The anatomy of a DQG certificate for NBr₂, (7e, 6o)

The model geometry is C2v, with these bond lengths in Å: each N–Br 1.85. Angle: Br1–N–Br2 113°. H is the Coulomb Hamiltonian of 7 electrons in the 6 natural orbitals of a ²B₁ CASSCF/cc-pVDZ solution, with 35 inner orbitals (14 a₁, 5 a₂, 4 b₁, 12 b₂) kept full. This finite model is defined by its integrals in double precision, and its lower bounds say nothing about the continuum.

Orbitals (C2v labels; main atomic weights):
1 (b₁): π(N–Br); Br 4p 85%, N 2p 14%
2 (b₂): σ(N–Br); Br 4p 53%, N 2p 46%
3 (a₁): σ(N–Br); N 2p 54%, Br 4p 42%
4 (b₁): π*(N–Br); N 2p 84%, Br 4p 15%
5 (a₁): σ*(N–Br); Br 4p 50%, N 2p 33%
6 (b₂): σ*(N–Br); N 2p 49%, Br 4p 45%

The determinant Φ with occupations |222100⟩ and unpaired spins up lies at −5199.1053 hartree. E is H's lowest doublet eigenvalue, in millihartree (mEh) from there, and −E will be called the correlation energy. Which spin and symmetry blocks of the D, Q and G conditions carry the lower bound, and which squares hold its slack?

Energy bounds are rounded outwards (lower ones down, upper ones up). The gaps and percentages that follow come from the printed numbers, except the channels' shares in Φ and Ψ, which are rounded to add up to 100%.

⟨H⟩ is linear in the one- and two-electron density matrices (the moments), so its minimum under conditions that every state obeys is a lower bound, here certified in interval arithmetic. The minimizing moments are called the optimum. With annihilators a, occupations n = a†a and their total N, ⟨B†B⟩ ≥ 0 for any linear combination B of monomials aa (D), a†a† (Q) or a†a (G). For aaa (T1) or a†aa (T2), the three-electron terms cancel in ⟨B†B + BB†⟩ ≥ 0. T2′ is ⟨B†B + CC†⟩ ≥ 0, where C is of type a†aa and B adds single annihilators to it. The moments are averaged over the doublet (Φ's and Ψ's below, too), and obey the sum rules ⟨S²⟩ = 3/4 and ⟨X(N − 7)⟩ = 0 for X = 1 or a†a. So the 7 electrons form 15/2 singlet and 27/2 triplet pairs, and the 5 holes 4 and 6. The singlet operators are P(p,q) = (a_p↑a_q↓ + a_q↑a_p↓)/√2, P(p,p) = a_p↑a_p↓ and C(p,q) = (a†_p↑a_q↑ + a†_p↓a_q↓)/√2, and the triplets are represented by R(p,q) = a_p↑a_q↑ and M(p,q) = a†_p↑a_q↓. Each condition thus splits into a singlet and a triplet channel, which are matrices with a row for each operator.

Full CI (54 ²B₁ functions) gives a state Ψ with the leading weights |222100⟩ 0.936, |211111⟩ 0.019, |220120⟩ 0.013, |202102⟩ 0.0088, |121210⟩ 0.0054, |112201⟩ 0.0047 and occupations 1.988, 1.949, 1.940, 1.011, 0.063, 0.049. Ψ proves E ≤ −75.264 and is numerically exact, so a lower bound's gap to that is its own slack. DQG gives E ≥ −82.80 in 0.03 s, a gap of 7.536 mEh, or 10% of the correlation energy.

The multipliers found write H − L = Σ w B†B, with L the bound and w ≥ 0 in mEh, up to the sum rules and the spin average. So in Φ the squares add up to −L = 82.8 mEh. These are the largest, with the leading terms of each normalized B (all such details are uncertified).
block | terms of B that annihilate Φ | its other terms | w | ⟨B†B⟩ in Φ | product
G singlet A₁ | 0.62 C(2,6) + 0.61 C(3,5) + 0.33 C(1,4) + … | 0.21 C(4,4) + 0.16 C(5,3) + 0.15 C(6,2) − 0.14 C(1,1) + 0.13 C(4,1) + … | 950 | 0.058 | 55.1
G triplet A₁ | 0.63 M(2,6) + 0.59 M(3,5) − 0.29 M(5,5) + … | −0.11 M(5,3) − 0.10 M(6,2) − 0.09 M(4,4) − 0.02 M(4,1) | 392 | 0.026 | 10.2
G triplet B₂ | 0.61 M(3,6) + 0.59 M(2,5) − 0.35 M(5,6) + … | −0.09 M(5,2) − 0.07 M(6,3) | 249 | 0.013 | 3.24
D singlet A₁ | 0.66 P(5,5) + 0.63 P(6,6) + 0.31 P(4,4) + … | 0.11 P(3,3) + 0.11 P(2,2) + 0.03 P(1,1) + 0.02 P(1,4) | 89.4 | 0.025 | 2.24
That is 85% of the sum.

In Ψ they add up to the gap, and the bound would be exact if every B annihilated Ψ. These are the largest there.
block | terms of B that annihilate Φ | its other terms | w | ⟨B†B⟩ in Ψ | product
G singlet A₁ | 0.62 C(2,6) + 0.61 C(3,5) + 0.33 C(1,4) + … | 0.21 C(4,4) + 0.16 C(5,3) + 0.15 C(6,2) − 0.14 C(1,1) + 0.13 C(4,1) + … | 950 | 0.0010 | 0.950
Q triplet A₁ | 0.74 R†(2,6) + 0.64 R†(3,5) + 0.22 R†(1,4) | none above 0.01 | 437 | 0.0014 | 0.612
G triplet A₁ | 0.63 M(2,6) + 0.59 M(3,5) − 0.29 M(5,5) + … | −0.11 M(5,3) − 0.10 M(6,2) − 0.09 M(4,4) − 0.02 M(4,1) | 392 | 0.0013 | 0.510
G singlet B₂ | 0.54 C(2,5) + 0.47 C(3,6) − 0.45 C(5,6) + … | 0.05 C(5,2) + 0.03 C(6,3) | 617 | 0.00081 | 0.500
That is 34% of the sum.

Each channel's share of those two sums, over all its squares before rounding, and the bound without it:
channel | rows | in Φ | in Ψ | E ≥ without it | factor on the gap
D singlet | 21 | 3% | 2% | −85.17 | ×1.31
D triplet | 15 | < 1% | < 1% | −82.80 | ×1.00
Q singlet | 21 | 6% | 13% | −88.27 | ×1.73
Q triplet | 15 | < 1% | 13% | −84.10 | ×1.17
G singlet | 36 | 73% | 49% | −339 | ×35.0
G triplet | 36 | 18% | 23% | −87.75 | ×1.66

Without the G singlet, the optimum violates G, for example on orbitals 2, 3 [σ(N–Br)] and 5, 6 [σ*(N–Br)]. Take B₁ = a†₅↓a₃↓, B₂ = a†₆↓a₂↓ and B₃ = a†₂↑a₆↑.
rounded mean of | Ψ | optimum
B₁†B₁ = n₃↓(1−n₅↓) = n₃↓ − n₃↓n₅↓ | 0.963 | 0.879
B₂†B₂ = n₂↓(1−n₆↓) = n₂↓ − n₂↓n₆↓ | 0.970 | 0.877
B₃†B₃ = (1−n₂↑)n₆↑ = n₆↑ − n₂↑n₆↑ | 0.020 | 0.115
B₁†B₂ = a†₃↓a₅↓a†₆↓a₂↓ = −a†₃↓a†₆↓a₅↓a₂↓ | 0.020 | 0.000
B₁†B₃ = a†₃↓a₅↓a†₂↑a₆↑ = −a†₂↑a†₃↓a₆↑a₅↓ | −0.079 | −0.314
B₂†B₃ = a†₂↓a₆↓a†₂↑a₆↑ = a†₂↑a†₂↓a₆↓a₆↑ | −0.095 | −0.309
For B = B₁ + B₂ + 3B₃, the last column gives ⟨B†B⟩ = 0.879 + 0.877 + 9×0.115 + 2×0.000 − 6×0.314 − 6×0.309 = −0.947, against 1.109 in Ψ.

Without the Q singlet, the optimum violates Q, for example on orbitals 1 [π(N–Br)] and 4 [π*(N–Br)]. Take B₁ = a†₁↑a†₁↓ and B₂ = a†₄↑a†₄↓.
rounded mean of | Ψ | optimum
B₁†B₁ = (1−n₁↑)(1−n₁↓) = 1 − n₁↑ − n₁↓ + n₁↑n₁↓ | 0.000 | −0.004
B₂†B₂ = (1−n₄↑)(1−n₄↓) = 1 − n₄↑ − n₄↓ + n₄↑n₄↓ | 0.000 | −0.006
B₁†B₂ = a₁↓a₁↑a†₄↑a†₄↓ = a†₄↑a†₄↓a₁↓a₁↑ | 0.000 | −0.056
The last column's −0.006 for B₂ is already impossible, and the cross term makes it worse. For B = B₁ + B₂, ⟨B†B⟩ = −0.004 − 0.006 − 2×0.056 = −0.122, against 0.000 in Ψ.

Without the G triplet, the optimum violates G, for example on orbitals 1 [π(N–Br)], 2, 3 [σ(N–Br)] and 4 [π*(N–Br)]. Take B₁ = a†₃↑a₃↓, B₂ = a†₂↑a₂↓ and B₃ = a†₁↑a₄↓.
rounded mean of | Ψ | optimum
B₁†B₁ = (1−n₃↑)n₃↓ = n₃↓ − n₃↑n₃↓ | 0.0147 | 0.0095
B₂†B₂ = (1−n₂↑)n₂↓ = n₂↓ − n₂↑n₂↓ | 0.0134 | 0.0089
B₃†B₃ = (1−n₁↑)n₄↓ = n₄↓ − n₁↑n₄↓ | 0.0057 | 0.0049
B₁†B₂ = a†₃↓a₃↑a†₂↑a₂↓ = a†₂↑a†₃↓a₃↑a₂↓ | −0.0079 | −0.0106
B₁†B₃ = a†₃↓a₃↑a†₁↑a₄↓ = −a†₁↑a†₃↓a₄↓a₃↑ | −0.0017 | −0.0047
B₂†B₃ = a†₂↓a₂↑a†₁↑a₄↓ = −a†₁↑a†₂↓a₄↓a₂↑ | −0.0013 | −0.0043
For B = B₁ + B₂ + B₃, the last column gives ⟨B†B⟩ = 0.0095 + 0.0089 + 0.0049 − 2×0.0106 − 2×0.0047 − 2×0.0043 = −0.0159, against 0.0120 in Ψ.

Without the D singlet, the optimum violates D, for example on orbitals 4 [π*(N–Br)] and 6 [σ*(N–Br)]. Take B₁ = a₆↓a₆↑ and B₂ = a₄↓a₄↑.
rounded mean of | Ψ | optimum
B₁†B₁ = n₆↑n₆↓ | 0.011 | 0.013
B₂†B₂ = n₄↑n₄↓ | 0.011 | 0.012
B₁†B₂ = a†₆↑a†₆↓a₄↓a₄↑ | 0.000 | −0.040
In the last column the cross term's size exceeds the Cauchy–Schwarz limit √(0.013×0.012) = 0.012. For B = B₁ + B₂, ⟨B†B⟩ = 0.013 + 0.012 − 2×0.040 = −0.055, against 0.022 in Ψ.

Without the Q triplet, the optimum violates Q, for example on orbitals 2, 3 [σ(N–Br)] and 5, 6 [σ*(N–Br)]. Take B₁ = a†₃↑a†₅↑ and B₂ = a†₂↑a†₆↑.
rounded mean of | Ψ | optimum
B₁†B₁ = (1−n₃↑)(1−n₅↑) = 1 − n₃↑ − n₅↑ + n₃↑n₅↑ | 0.0052 | 0.0011
B₂†B₂ = (1−n₂↑)(1−n₆↑) = 1 − n₂↑ − n₆↑ + n₂↑n₆↑ | 0.0057 | 0.0004
B₁†B₂ = a₅↑a₃↑a†₂↑a†₆↑ = a†₂↑a†₆↑a₅↑a₃↑ | −0.0040 | −0.0047
In the last column the cross term's size exceeds the Cauchy–Schwarz limit √(0.0011×0.0004) = 0.0007. For B = B₁ + B₂, ⟨B†B⟩ = 0.0011 + 0.0004 − 2×0.0047 = −0.0079, against 0.0029 in Ψ.

Dropping a single symmetry block of G gives these lower bounds, and factors on the gap.
symmetry | rows | singlet | triplet
A₁ | 12 | −339 (×35.0) | −87.29 (×1.60)
A₂ | 8 | −83.65 (×1.11) | −82.94 (×1.02)
B₁ | 8 | −83.82 (×1.14) | −82.91 (×1.01)
B₂ | 8 | −93.28 (×2.39) | −83.67 (×1.12)

Adding three-index channels to DQG, one at a time:
added | rows | E ≥ | gap closed | seconds
T1 doublet | 70 | −77.97 | 64% | 0.05
T1 quartet | 20 | −82.54 | 3.5% | 0.04
T2′ doublet | 222 | −75.806 | 93% | 0.1
T2′ quartet | 90 | −79.03 | 50% | 0.05
all four | 402 | −75.804 | 93% | 0.2